A two-dimensional donor in a magnetic field, with a flux line: moment bounds

In effective atomic units H = ½(p + A)² − 1/r in the continuum plane, with A_φ = 5r + (1/3)/r and no spin. Enclose E, the lowest level that goes as e^(imφ) with m = −2 and vanishes at the origin.

Bounds are rounded outwards (lower ones down, upper ones up). Gaps and percentages come from the printed numbers.

The radial potential is (25/18)/r² − 1/r − 25/3 + 12.5r². Without the charge, the lowest radial function is g = r^(5/3) exp(−2.5r²), at 5. Write E = 5 − b. Then b > 0, and dropping the r² term gives b ≤ 6814/507.

The true radial function ψ is positive, so μⱼ = ∫rʲgψ dr are moments of a positive measure. Testing the equation against rʲg gives (b + 5j)μⱼ₊₁ = μⱼ + ½j(j + 10/3)μⱼ₋₁. From μ₀ = 1,
  μ₁ = 1/b
  μ₂ = (μ₁ + (13/6)μ₀)/(b + 5) = (6 + 13b)/[6b(5 + b)]
  μ₃ = (μ₂ + (16/3)μ₁)/(b + 10) = (166 + 45b)/[6b(5 + b)(10 + b)]
  μ₄ = (μ₃ + (19/2)μ₂)/(b + 15) = (1472 + 2674b + 247b²)/[12b(5 + b)(10 + b)(15 + b)]
  μ₅ = (μ₄ + (44/3)μ₃)/(b + 20) = (223536 + 82030b + 4701b²)/[36b(5 + b)(10 + b)(15 + b)(20 + b)]
  μ₆ = (μ₅ + (125/6)μ₄)/(b + 25) = (4127072 + 7033060b + 961152b² + 30875b³)/[72b(5 + b)(10 + b)(15 + b)(20 + b)(25 + b)]

So every Hankel determinant of the moments is positive. Each is cleared of positive factors here, and solved within the interval left so far.
  μ₀μ₂ − μ₁²: −30 + 13b² > 0, so b ≥ 1.5191.
  μ₁μ₃ − μ₂²: 4620 + 750b − 1576b² − 169b³ > 0, so b ≤ 1.7814.
  3×3, from μ₀ to μ₄: 1008000 − 1737000b − 1754700b² + 443400b³ + 500770b⁴ + 81857b⁵ + 3718b⁶ > 0, so b ≥ 1.6323.
  3×3, from μ₁ to μ₅: 19146708000 + 12521268000b − 3768423000b² − 4111685400b³ − 1228258820b⁴ − 166826278b⁵ − 10394537b⁶ − 238290b⁷ > 0, so b ≤ 1.6455.

To illustrate, take b a little off the final result. At b = 1.62, μ₁ to μ₄ are 0.617284, 0.420536, 0.319511 and 0.259603, and the matrix from μ₀ has pivots 1.00, 0.0395 and −0.0082. At b = 1.66, μ₁ to μ₅ are 0.602410, 0.415777, 0.311203, 0.255768 and 0.222534, and the matrix from μ₁ has pivots 0.602, 0.0242 and −0.0075. So both are excluded.

Exact root isolation continues this, with abs(b) taken at the last upper bound:
last moment | degree in b | b ≥ | b ≤ | gap/abs(b) | seconds
μ₂ | 2 | 1 | 14 | 7.9 | <0.001
μ₃ | 3 | 1.51 | 1.79 | 0.17 | 0.001
μ₄ | 6 | 1.63 | 1.79 | 0.098 | 0.002
μ₅ | 7 | 1.632 | 1.646 | 0.0085 | 0.003
μ₆ | 12 | 1.6391 | 1.6455 | 0.0039 | 0.005
μ₇ | 14 | 1.63919 | 1.63998 | 4.8e-4 | 0.007
μ₈ | 20 | 1.63963 | 1.63998 | 2.1e-4 | 0.01
μ₉ | 22 | 1.639637 | 1.639687 | 3.0e-5 | 0.02
μ₁₀ | 30 | 1.639666 | 1.639687 | 1.3e-5 | 0.03
μ₁₁ | 33 | 1.6396663 | 1.6396697 | 2.1e-6 | 0.04
μ₁₂ | 42 | 1.6396683 | 1.6396697 | 8.5e-7 | 0.1
So 3.3603303 ≤ E ≤ 3.3603317. First-order theory gives b ≈ √5·Γ(13/6)/Γ(8/3) ≈ 1.6085, which understates the binding by 1.9%.